A ladder of bounds on the lowest ¹A′, ³A′ and ³A″ levels of HeH₃³⁺ (cis chain, R = 1.5 bohr)

Two electrons move in the continuum around fixed nuclei: He, H(1), H(2) and H(3) form a chain with bonds R, bond angles of 120° and a dihedral angle of 0°, where R = 1.5. In atomic units Ĥ = h₁ + h₂ + 1/r₁₂, with h = −∇²/2 − 2/r_He − 1/r_H(1) − 1/r_H(2) − 1/r_H(3). Energies omit the nuclear repulsion, 2·1/1.5 + 2/1.5 + 1/2.598 + 2/2.598 + 2/3 ≈ 4.488. The point group is Cs, with He at (1.31, 0, 0), H(1) at (0.10, 0.89, 0), H(2) at (−1.27, 0.30, 0) and H(3) at (−1.45, −1.19, 0). In each of the sectors ¹A′ (totally symmetric), ³A′ and ³A″ (transforming like z), the levels are E₀ ≤ E₁ ≤ …, with each multiplet counted once. Enclose E₀.

Bounds are rounded outwards (lower ones and ρ down, upper ones up). Percentage gaps come from the printed numbers.

The simplest bound unites the centres. With the hydrogen-like g_A = −∇²/2 − 5/r_A, h = (2/5)g_He + (1/5)g_H(1) + (1/5)g_H(2) + (1/5)g_H(3), so dropping the repulsion and filling each g's shells gives at least −25 for singlets (1s²) and −15.625 for triplets (1s 2s). The states of h below −0.749 are counted by the eigenvalues above 1 of its Birman–Schwinger kernel. Expanding that in 1540 Sturmians, with a bound on the rest, shows that eigenvalue number 22 is at most 0.979, so there are only 21: 15×a′ + 6×a″. Gaussian orbitals |i⟩ approximate those, and 3×a″ + 7×a′ more allow for correlation. Bounds on their residuals prove h ≥ Σ eᵢ|i⟩⟨i| − 0.749(1 − P), where P projects on all 31. These are the main ones used below, with their radius about the centre of charge, their mean inverse distance from each kind of centre (which shows where they sit) and their e:

orbital | √⟨r²⟩ | ⟨1/r_He⟩ | ⟨1/r_H(1)⟩ | ⟨1/r_H(2)⟩ | ⟨1/r_H(3)⟩ | e
1a′ | 1.41 | 1.84 | 0.81 | 0.45 | 0.36 | −3.469
2a′ | 1.54 | 0.69 | 0.84 | 1.04 | 0.65 | −2.637
3a′ | 1.84 | 0.56 | 0.90 | 0.62 | 0.78 | −2.102
1a″ | 2.00 | 0.57 | 0.59 | 0.48 | 0.40 | −1.730
4a′ | 2.1 | 0.60 | 0.56 | 0.73 | 0.50 | −1.627
5a′ | 2.3 | 0.51 | 0.55 | 0.58 | 0.68 | −1.529
2a″ | 2.6 | 0.46 | 0.42 | 0.47 | 0.43 | −1.266
3a″ | 2.9 | 0.38 | 0.42 | 0.37 | 0.36 | −1.113
4a″ | 4.0 | 0.32 | 0.34 | 0.30 | 0.26 | −0.934

¹A′ has 22·23/2 (a′⊗a′) + 9·10/2 (a″⊗a″) = 298 configurations. ³A′ has 22·21/2 (a′⊗a′) + 9·8/2 (a″⊗a″) = 267 configurations. ³A″ has 22·9 (a′⊗a″) = 198 configurations. Without repulsion a configuration has its bare energy, the sum of its e. A state with an electron outside P is only known to lie above −3.469 − 0.749 = −4.218, a ceiling on every bound from these orbitals. Bazley's projection restores part of the repulsion: by Cauchy–Schwarz, 1/r₁₂ is at least the operator that is (Q r₁₂ Q)⁻¹ on a set Q of configurations and 0 elsewhere, so that replacement lowers every level.

Alone in Q, a configuration is lifted by 1/⟨r₁₂⟩, which is less than its true ⟨1/r₁₂⟩, while the others stay at their bare energies. The lowest few are:

sector | configuration | bare | ⟨r₁₂⟩ | bare + 1/⟨r₁₂⟩ | ⟨1/r₁₂⟩
¹A′ | (1a′)² | −3.469 − 3.469 = −6.938 | 1.194 | −6.10 | 1.15
¹A′ | 1a′ 2a′ | −3.469 − 2.637 = −6.106 | 1.997 | −5.61 | 0.718
¹A′ | 1a′ 3a′ | −3.469 − 2.102 = −5.571 | 2.207 | −5.12 | 0.620
¹A′ | (2a′)² | −2.637 − 2.637 = −5.274 | 1.826 | −4.73 | 0.743
³A′ | 1a′ 2a′ | −3.469 − 2.637 = −6.106 | 2.333 | −5.68 | 0.487
³A′ | 1a′ 3a′ | −3.469 − 2.102 = −5.571 | 2.385 | −5.15 | 0.493
³A′ | 1a′ 4a′ | −3.469 − 1.627 = −5.096 | 2.457 | −4.69 | 0.496
³A′ | 1a′ 5a′ | −3.469 − 1.529 = −4.998 | 2.618 | −4.62 | 0.461
³A″ | 1a′ 1a″ | −3.469 − 1.730 = −5.199 | 2.244 | −4.75 | 0.522
³A″ | 1a′ 2a″ | −3.469 − 1.266 = −4.735 | 2.854 | −4.38 | 0.425
³A″ | 1a′ 3a″ | −3.469 − 1.113 = −4.582 | 3.030 | −4.25 | 0.380
³A″ | 1a′ 4a″ | −3.469 − 0.934 = −4.403 | 3.850 | −4.14 | 0.317

With Q made of all configurations of the lowest orbitals (18 s in all), each sector's first two levels are bounded as follows:

orbitals | size of Q in ¹A′ | E₀ ≥ | E₁ ≥ | size of Q in ³A′ | E₀ ≥ | E₁ ≥ | size of Q in ³A″ | E₀ ≥ | E₁ ≥
1 | 1 | −6.106 | −6.101 | 0 | −6.106 | −5.571 | 0 | −5.199 | −4.735
2 | 3 | −6.095 | −5.571 | 1 | −5.678 | −5.571 | 0 | −5.199 | −4.735
3 | 6 | −6.091 | −5.541 | 3 | −5.675 | −5.138 | 0 | −5.199 | −4.735
4 | 7 | −6.089 | −5.540 | 3 | −5.675 | −5.138 | 3 | −4.754 | −4.735
6 | 16 | −6.082 | −5.523 | 10 | −5.663 | −5.132 | 5 | −4.753 | −4.735
9 | 31 | −6.066 | −5.514 | 22 | −5.659 | −5.127 | 14 | −4.746 | −4.582
13 | 55 | −6.065 | −5.513 | 42 | −5.658 | −5.121 | 36 | −4.738 | −4.364
21 | 141 | −6.059 | −5.508 | 120 | −5.656 | −5.118 | 90 | −4.736 | −4.359
26 | 207 | −6.052 | −5.499 | 181 | −5.652 | −5.114 | 144 | −4.733 | −4.350
31 | 298 | −6.021 | −5.478 | 267 | −5.647 | −5.107 | 198 | −4.724 | −4.347

For a normalized ψ of K symmetrized correlated Gaussians, λ = ⟨Ĥ⟩ is an upper bound and r = (Ĥ − λ)ψ is the residual. If λ < ρ ≤ E₁, then (Ĥ − E₀)(Ĥ − ρ) ≥ 0, which gives Temple's E₀ ≥ λ − ‖r‖²/(ρ − λ). Even with half its kinetic energy, h is certified to stay above −6.1. So with T the electrons' kinetic energy and any s > 0, Ĥ + c ≥ (T + s)/2 for c = 12.2 + s/2. Dividing the product by Ĥ + c discounts the residual's short wavelengths, and gives the weighted bound E₀ ≥ λ − μ(ρ + c)/(ρ − λ) for a certified μ ≥ 2⟨r|(T + s)⁻¹|r⟩. Both norms are rounded up far enough to cover the rounding of λ.

¹A′ has ρ = −5.478, s = 2 and c = 13.2:

K | λ | ‖r‖² | μ | Temple's bound | weighted bound | seconds
4 | −5.866 | 4.68 | 0.152 | −18.0 | −8.892 | 0.07
8 | −5.932 | 3.83 | 0.0782 | −14.37 | −7.263 | 0.2
16 | −5.959 | 2.15 | 0.0228 | −10.43 | −6.326 | 0.3
32 | −5.9678 | 1.17 | 0.00611 | −8.36 | −6.0642 | 0.9
64 | −5.9699 | 0.603 | 0.00103 | −7.20 | −5.9861 | 2.6
128 | −5.97033 | 0.243 | 0.000139 | −6.464 | −5.97252 | 7.8
256 | −5.970380 | 0.0951 | 1.71×10⁻⁵ | −6.164 | −5.970649 | 30

In the last row ρ − λ = 0.492380, so the weighted bound subtracts 1.71×10⁻⁵·7.722/0.492380 ≤ 0.000269.

³A′ has ρ = −5.107, s = 2 and c = 13.2:

K | λ | ‖r‖² | μ | Temple's bound | weighted bound | seconds
4 | −5.530 | 3.83 | 0.125 | −14.59 | −7.922 | 0.09
8 | −5.597 | 2.89 | 0.0658 | −11.50 | −6.684 | 0.2
16 | −5.623 | 2.26 | 0.0232 | −10.01 | −5.987 | 0.4
32 | −5.6321 | 1.13 | 0.00610 | −7.79 | −5.7262 | 1
64 | −5.6344 | 0.574 | 0.00102 | −6.73 | −5.6501 | 2.7
128 | −5.63483 | 0.224 | 0.000126 | −6.060 | −5.63677 | 8.8
256 | −5.634881 | 0.122 | 1.82×10⁻⁵ | −5.866 | −5.635161 | 31

In the last row ρ − λ = 0.527881, so the weighted bound subtracts 1.82×10⁻⁵·8.093/0.527881 ≤ 0.000280.

³A″ has ρ = −4.347, s = 2 and c = 13.2:

K | λ | ‖r‖² | μ | Temple's bound | weighted bound | seconds
4 | −4.655 | 2.82 | 0.0721 | −13.82 | −6.728 | 0.2
8 | −4.693 | 2.01 | 0.0304 | −10.51 | −5.471 | 0.3
16 | −4.705 | 1.12 | 0.0107 | −7.84 | −4.970 | 0.6
32 | −4.7102 | 0.683 | 0.00299 | −6.60 | −4.7831 | 1.3
64 | −4.7112 | 0.484 | 0.000760 | −6.05 | −4.7297 | 3.7
128 | −4.71156 | 0.175 | 0.000179 | −5.192 | −4.71591 | 12
256 | −4.711627 | 0.128 | 3.39×10⁻⁵ | −5.063 | −4.712451 | 46

In the last row ρ − λ = 0.364627, so the weighted bound subtracts 3.39×10⁻⁵·8.853/0.364627 ≤ 0.000824.

Here are the lower bounds together. In brackets is each one's gap to the best upper bound, relative to the ionization energy (the ion's ground energy, from a separate trial function, less this level's upper bound: −3.464 + 5.970 = 2.506 for ¹A′, −3.464 + 5.634 = 2.170 for ³A′, −3.464 + 4.711 = 1.247 for ³A″).

method | ¹A′ | ³A′ | ³A″
united centres | −25 (759%) | −15.625 (460%) | −15.625 (875%)
bare | −6.938 (39%) | −6.106 (22%) | −5.199 (39%)
Bazley, one configuration | −6.106 (5.4%) | −5.678 (2.0%) | −4.754 (3.4%)
Bazley, 31 orbitals | −6.021 (2.0%) | −5.647 (0.56%) | −4.724 (0.99%)
Temple | −6.164 (7.7%) | −5.866 (11%) | −5.063 (28%)
weighted | −5.970649 (0.011%) | −5.635161 (0.013%) | −4.712451 (0.066%)
E₀ ∈ | [−5.970649, −5.970380] | [−5.635161, −5.634881] | [−4.712451, −4.711627]

³A′ − ¹A′ is in [0.335219, 0.335768], and the first row whose bound on ³A′ proves that order is "Bazley, one configuration". ³A″ − ¹A′ is in [1.257929, 1.259022], and the first row whose bound on ³A″ proves that order is "bare". Adding at least 4.488 for the centres puts ¹A′ above −1.483, at least 1.364 above separated ground-state He + H⁺ + H⁺ + H⁺ (at most −(2 − 5/16)² ≤ −2.847, by a screened 1s² trial function). Adding at least 4.488 for the centres puts ³A′ above −1.148, at least 1.352 above separated ground-state He⁺ + H + H⁺ + H⁺ (−2 − 1/2 = −2.5). The lowest triplet is ³A′, as the same methods give ³A″ ≥ −4.712451. The last trial functions have these means, which are not bounds (Σ runs over the electrons, and equivalent centres are averaged):

state | kinetic energy | r₁₂ | 1/r₁₂ | Σ1/r_He | Σ1/r_H(1) | Σ1/r_H(2) | Σ1/r_H(3)
¹A′ | 2.703 | 1.72 | 0.769 | 2.886 | 1.726 | 1.121 | 0.824
³A′ | 2.971 | 2.54 | 0.440 | 2.457 | 1.508 | 1.532 | 1.093
³A″ | 2.481 | 2.62 | 0.441 | 2.293 | 1.329 | 0.943 | 0.776